A strict-correlation bound on the ground state of three electrons hopping on 6 sites in a row

A finite lattice model has three spin-polarized electrons, at most one per site. The sites are at A 0, B 1, C 2, D 3, E 4, F 5. The softened Coulomb pair energy 500/√(r² + 9) is rounded to w = 158, 139, 118, 100, 86 at distances r = 1, 2, 3, 4, 5. A trap 32r² around C gives the rounded site energies v = A 128, B 32, C 0, D 32, E 128, F 288. With n_i counting the particles on site i, the Hamiltonian is Ĥ = T + Σ v_i n_i + W, where W is the total repulsion and T hops with amplitude −t = −50 along the bonds AB, BC, CD, DE, EF. E₀ is its lowest eigenvalue.

Bounds are rounded outwards (lower ones down, upper ones up). Gaps come from the printed numbers.

The pair energies are
    B   C   D   E   F
A 158 139 118 100  86
B     158 139 118 100
C         158 139 118
D             158 139
E                 158

Upper bounds. Without hopping, the best configuration (list of occupied sites) is BCD, with repulsion 158 + 139 + 158 = 455 and site energy 64, so E₀ ≤ 519. A trial vector from diagonalizing 20 states gives E₀ ≤ 442.968, with ⟨n⟩ = A 0.35, B 0.70, C 0.87, D 0.63, E 0.43, F 0.03 (rounding makes them total 3.01). Gaps are relative to the 76.032 that hopping gains.

Lower bounds. For any potential u, Ĥ = (T + Σ (v_i + u_i) n_i) + (W − Σ u_i n_i). The first part describes free fermions, and is at least the sum of its lowest filled levels, which are rounded down here. The second is classical, and is at least its minimum over the 20 configurations.
1. Take u = 0. The filled levels sum to −62.026 + 9.948 + 65.062 = 12.984. The classical minimum is 343, at ACF (tied with ADF). So E₀ ≥ 355.984 (gap 114%).
2. Take u = −v, which leaves bare hopping. The filled levels sum to −90.097 − 62.349 − 22.253 = −174.699. The classical minimum is 455 + 64 = 519, at BCD. So E₀ ≥ 344.301 (gap 130%).
3. Take the mean field of the trial occupations, Σ_{j≠i} w_ij ⟨n_j⟩, rounded and shifted: u = (29, 12, 0, 26, 21, 36). The filled levels sum to −54.125 + 29.714 + 78.341 = 53.930. The classical minimum is 343 − 91 = 252, at ADF. So E₀ ≥ 305.930 (gap 180%).
4. Maximize over u, which is Kohn–Sham theory with the strictly correlated functional, and round: u = (39, 79, 79, 79, 39, 0). The filled levels sum to 15.382 + 79.971 + 128.671 = 224.024. The classical minimum is 415 − 197 = 218, at ABD (tied with ACD, BCD, BCE, BCF and BDE). So E₀ ≥ 442.024 (gap 1.2%).

Before u is rounded, mixtures of the free ground states and of the classical minima share one density, A 0.35, B 0.69, C 0.86, D 0.62, E 0.44, F 0.03 (uncertified; rounding makes them total 2.99). The determinant of the filled levels is itself a trial state, with energy at most 443.2. The gap of 0.944 has two sources: the trial vector lies 0.152 above step 4's sum of levels and 0.792 above its classical minimum. Eight of the vector's likeliest configurations are
configuration | repulsion W | Σu | W − Σu above its minimum | probability
BCD | 158 + 139 + 158 = 455 | 237 | 0 | 0.341
BCE | 158 + 118 + 139 = 415 | 197 | 0 | 0.229
ACD | 139 + 118 + 158 = 415 | 197 | 0 | 0.168
ACE | 139 + 100 + 139 = 378 | 157 | 3 | 0.103
BDE | 139 + 118 + 158 = 415 | 197 | 0 | 0.055
ABD | 158 + 118 + 139 = 415 | 197 | 0 | 0.031
ADE | 118 + 100 + 158 = 376 | 157 | 1 | 0.018
BCF | 158 + 100 + 118 = 376 | 158 | 0 | 0.016

Changing the hopping, with u optimized anew and each gap relative to that hopping's gain:
t | E₀ ≥, with u = 0 | E₀ ≥, best u | E₀ ≤ | gap
3 | 406.8 | 518.6787600 | 518.6787844 | 0.0076%
10 | 404.9 | 515.45090 | 515.45419 | 0.093%
30 | 388.3 | 488.487 | 488.739 | 0.83%
50 | 355.9 | 442.024 | 442.968 | 1.2%
100 | 228.7 | 293.32 | 295.48 | 0.97%
300 | −426.5 | −381.74 | −377.45 | 0.48%